A ground-state mean from energy bounds: an Ising model with transverse fields on some sites on a graph of five sites and seven bonds

Each site has a spin ½ with Pauli matrices X, Y, Z, and a string is a product of these. Enclose ⟨O⟩ in any ground state, for
  (a) H = −Z₁Z₂ − Z₁Z₃ − 2Z₂Z₃ − Z₂Z₄ − Z₂Z₅ − Z₃Z₄ − Z₃Z₅ − 3X₁ − 4X₃
    O = X₁
  (b) H = −2Z₁Z₂ − 2Z₁Z₃ − 2Z₂Z₃ − 2Z₂Z₄ − 2Z₂Z₅ − 2Z₃Z₄ − 2Z₃Z₅ − X₂ − 2X₅
    O = X₂ + X₅
  (c) H = −3Z₁Z₂ − 3Z₁Z₃ − Z₂Z₃ − 3Z₂Z₄ − 3Z₂Z₅ − 3Z₃Z₄ − 3Z₃Z₅ − 2X₂ − 3X₃ − X₄
    O = X₂ + X₃ + X₄

Bounds are rounded outwards (lower ones down, upper ones up). Percentages come from the rounded numbers as printed.

(a) For an upper bound, take these blocks side by side (unnormalized, with Z = 1 on ↑):
  5|↑⟩ + 3|↓⟩ on site 1, with ⟨X₁⟩ = 15/17, ⟨Z₁⟩ = 8/17
  5|↑↑↑⟩ + 2|↑↓↑⟩ on sites 2, 3 and 4, with ⟨Z₂⟩ = ⟨Z₂Z₄⟩ = 1, ⟨X₃⟩ = 20/29, ⟨Z₃⟩ = ⟨Z₂Z₃⟩ = ⟨Z₃Z₄⟩ = 21/29
  |↑⟩ on site 5, with ⟨Z₅⟩ = 1
A term's mean is the product of its parts' means in the blocks. This gives ⟨H⟩ = −8/17 − (8/17)·(21/29) − 2·(21/29) − 1 − 1 − 21/29 − 21/29 − 3·(15/17) − 4·(20/29) = −5479/493 ≤ −11.1135.

If K = H + λO has ⟨K⟩ ≥ L in every state, then in a ground state λ⟨O⟩ is at least L minus the trial energy.

For λ = 2, K = −Z₁Z₂ − Z₁Z₃ − 2Z₂Z₃ − Z₂Z₄ − Z₂Z₅ − Z₃Z₄ − Z₃Z₅ − X₁ − 4X₃. On any set of mutually anticommuting strings P, Σ⟨P⟩² ≤ 1, because the operator Σ⟨P⟩P has the mean Σ⟨P⟩² and squares to that same number. These inequalities can be added with weights. The weighted sets
  4 × {Z₁Z₂, X₁}
  1 × {Z₁Z₃, X₁}
  3 × {Z₁Z₃, X₃}
  8 × {Z₂Z₃, X₃}
  3 × {Z₂Z₄}
  4 × {Z₃Z₄, X₃}
  3 × {Z₂Z₅}
  4 × {Z₃Z₅, X₃}
add up to 4⟨Z₁Z₂⟩² + 4⟨Z₁Z₃⟩² + 8⟨Z₂Z₃⟩² + 3⟨Z₂Z₄⟩² + 3⟨Z₂Z₅⟩² + 4⟨Z₃Z₄⟩² + 4⟨Z₃Z₅⟩² + 5⟨X₁⟩² + 19⟨X₃⟩² ≤ 30. By Cauchy–Schwarz, with each squared coupling divided by its coefficient in that sum,
  ⟨K⟩² ≤ 30·(1/4 + 1/4 + 4/8 + 1/3 + 1/3 + 1/4 + 1/4 + 1/5 + 16/19) = 1829/19,
so ⟨O⟩ ≥ (−√(1829/19) + 11.1135)/2 ≥ 0.651.

For λ = −4, K = −Z₁Z₂ − Z₁Z₃ − 2Z₂Z₃ − Z₂Z₄ − Z₂Z₅ − Z₃Z₄ − Z₃Z₅ − 7X₁ − 4X₃. The weighted sets
  8 × {Z₁Z₂, X₁}
  7 × {Z₁Z₃, X₁}
  6 × {Z₂Z₃, X₃}
  2 × {Z₂Z₄}
  3 × {Z₃Z₄, X₃}
  2 × {Z₂Z₅}
  3 × {Z₃Z₅, X₃}
add up to 8⟨Z₁Z₂⟩² + 7⟨Z₁Z₃⟩² + 6⟨Z₂Z₃⟩² + 2⟨Z₂Z₄⟩² + 2⟨Z₂Z₅⟩² + 3⟨Z₃Z₄⟩² + 3⟨Z₃Z₅⟩² + 15⟨X₁⟩² + 12⟨X₃⟩² ≤ 31. By Cauchy–Schwarz,
  ⟨K⟩² ≤ 31·(1/8 + 1/7 + 4/6 + 1/2 + 1/2 + 1/3 + 1/3 + 49/15 + 16/12) = 187519/840,
so ⟨O⟩ ≤ (√(187519/840) − 11.1135)/4 ≤ 0.957.

Hence 0.651 ≤ ⟨O⟩ ≤ 0.957, which is 15% of [−1, 1]. Numerically (uncertified) ⟨O⟩ ≈ 0.866.

(b) For an upper bound, take these blocks side by side:
  |↑↑↑⟩ on sites 1, 3 and 4, with ⟨Z₁⟩ = ⟨Z₃⟩ = ⟨Z₄⟩ = ⟨Z₁Z₃⟩ = ⟨Z₃Z₄⟩ = 1
  4|↑↑⟩ + |↑↓⟩ on sites 2 and 5, with ⟨X₂⟩ = 0, ⟨Z₂⟩ = 1, ⟨X₅⟩ = 8/17, ⟨Z₅⟩ = ⟨Z₂Z₅⟩ = 15/17
This gives ⟨H⟩ = −2 − 2 − 2 − 2 − 2·(15/17) − 2 − 2·(15/17) − 2·(8/17) = −246/17 ≤ −14.4705.

For λ = 1, K = −2Z₁Z₂ − 2Z₁Z₃ − 2Z₂Z₃ − 2Z₂Z₄ − 2Z₂Z₅ − 2Z₃Z₄ − 2Z₃Z₅ − X₅. The weighted sets
  1 × {Z₁Z₂}
  1 × {Z₁Z₃}
  1 × {Z₂Z₃}
  1 × {Z₂Z₄}
  1 × {Z₃Z₄}
  1 × {Z₂Z₅, X₅}
  1 × {Z₃Z₅, X₅}
add up to ⟨Z₁Z₂⟩² + ⟨Z₁Z₃⟩² + ⟨Z₂Z₃⟩² + ⟨Z₂Z₄⟩² + ⟨Z₂Z₅⟩² + ⟨Z₃Z₄⟩² + ⟨Z₃Z₅⟩² + 2⟨X₅⟩² ≤ 7. By Cauchy–Schwarz,
  ⟨K⟩² ≤ 7·(4 + 4 + 4 + 4 + 4 + 4 + 4 + 1/2) = 399/2,
so ⟨O⟩ ≥ (−√(399/2) + 14.4705) ≥ 0.346.

For λ = −1, K = −2Z₁Z₂ − 2Z₁Z₃ − 2Z₂Z₃ − 2Z₂Z₄ − 2Z₂Z₅ − 2Z₃Z₄ − 2Z₃Z₅ − 2X₂ − 3X₅. The weighted sets
  4 × {Z₁Z₂, X₂}
  4 × {Z₁Z₃}
  4 × {Z₂Z₃, X₂}
  4 × {Z₂Z₄, X₂}
  4 × {Z₃Z₄}
  5 × {Z₂Z₅, X₅}
  5 × {Z₃Z₅, X₅}
add up to 4⟨Z₁Z₂⟩² + 4⟨Z₁Z₃⟩² + 4⟨Z₂Z₃⟩² + 4⟨Z₂Z₄⟩² + 5⟨Z₂Z₅⟩² + 4⟨Z₃Z₄⟩² + 5⟨Z₃Z₅⟩² + 12⟨X₂⟩² + 10⟨X₅⟩² ≤ 30. By Cauchy–Schwarz,
  ⟨K⟩² ≤ 30·(4/4 + 4/4 + 4/4 + 4/4 + 4/5 + 4/4 + 4/5 + 4/12 + 9/10) = 235,
so ⟨O⟩ ≤ (√235 − 14.4705) ≤ 0.860.

Hence 0.346 ≤ ⟨O⟩ ≤ 0.860, which is 13% of [−2, 2]. Numerically ⟨O⟩ ≈ 0.578.

(c) For an upper bound, take these blocks side by side:
  6|↑↑⟩ + |↑↓⟩ on sites 1 and 3, with ⟨Z₁⟩ = 1, ⟨X₃⟩ = 12/37, ⟨Z₃⟩ = ⟨Z₁Z₃⟩ = 35/37
  7|↑↑↑⟩ + |↑↓↑⟩ + |↓↑↑⟩ on sites 2, 4 and 5, with ⟨X₂⟩ = ⟨X₄⟩ = 14/51, ⟨Z₂⟩ = ⟨Z₄⟩ = ⟨Z₂Z₅⟩ = 49/51, ⟨Z₅⟩ = 1, ⟨Z₂Z₄⟩ = 47/51
This gives ⟨H⟩ = −3·(49/51) − 3·(35/37) − (49/51)·(35/37) − 3·(47/51) − 3·(49/51) − 3·(35/37)·(49/51) − 3·(35/37) − 2·(14/51) − 3·(12/37) − 14/51 ≤ −19.6369.

For λ = 1, K = −3Z₁Z₂ − 3Z₁Z₃ − Z₂Z₃ − 3Z₂Z₄ − 3Z₂Z₅ − 3Z₃Z₄ − 3Z₃Z₅ − X₂ − 2X₃. The weighted sets
  3 × {Z₁Z₂, X₂}
  3 × {Z₁Z₃, X₃}
  1 × {Z₂Z₃, X₃}
  3 × {Z₂Z₄, X₂}
  3 × {Z₃Z₄, X₃}
  3 × {Z₂Z₅, X₂}
  3 × {Z₃Z₅, X₃}
add up to 3⟨Z₁Z₂⟩² + 3⟨Z₁Z₃⟩² + ⟨Z₂Z₃⟩² + 3⟨Z₂Z₄⟩² + 3⟨Z₂Z₅⟩² + 3⟨Z₃Z₄⟩² + 3⟨Z₃Z₅⟩² + 9⟨X₂⟩² + 10⟨X₃⟩² ≤ 19. By Cauchy–Schwarz,
  ⟨K⟩² ≤ 19·(9/3 + 9/3 + 1 + 9/3 + 9/3 + 9/3 + 9/3 + 1/9 + 4/10) = 16682/45,
so ⟨O⟩ ≥ (−√(16682/45) + 19.6369) ≥ 0.383.

For λ = −3/2, K = −3Z₁Z₂ − 3Z₁Z₃ − Z₂Z₃ − 3Z₂Z₄ − 3Z₂Z₅ − 3Z₃Z₄ − 3Z₃Z₅ − (7/2)X₂ − (9/2)X₃ − (5/2)X₄. The weighted sets
  3 × {Z₁Z₂, X₂}
  3 × {Z₁Z₃, X₃}
  1 × {Z₂Z₃, X₃}
  3 × {Z₂Z₄, X₄}
  1 × {Z₃Z₄, X₃}
  2 × {Z₃Z₄, X₄}
  3 × {Z₂Z₅, X₂}
  3 × {Z₃Z₅, X₃}
add up to 3⟨Z₁Z₂⟩² + 3⟨Z₁Z₃⟩² + ⟨Z₂Z₃⟩² + 3⟨Z₂Z₄⟩² + 3⟨Z₂Z₅⟩² + 3⟨Z₃Z₄⟩² + 3⟨Z₃Z₅⟩² + 6⟨X₂⟩² + 8⟨X₃⟩² + 5⟨X₄⟩² ≤ 19. By Cauchy–Schwarz,
  ⟨K⟩² ≤ 19·(9/3 + 9/3 + 1 + 9/3 + 9/3 + 9/3 + 9/3 + (49/4)/6 + (81/4)/8 + (25/4)/5) = 45277/96,
so ⟨O⟩ ≤ (√(45277/96) − 19.6369)/(3/2) ≤ 1.387.

Hence 0.383 ≤ ⟨O⟩ ≤ 1.387, which is 17% of [−3, 3]. Numerically ⟨O⟩ ≈ 0.661.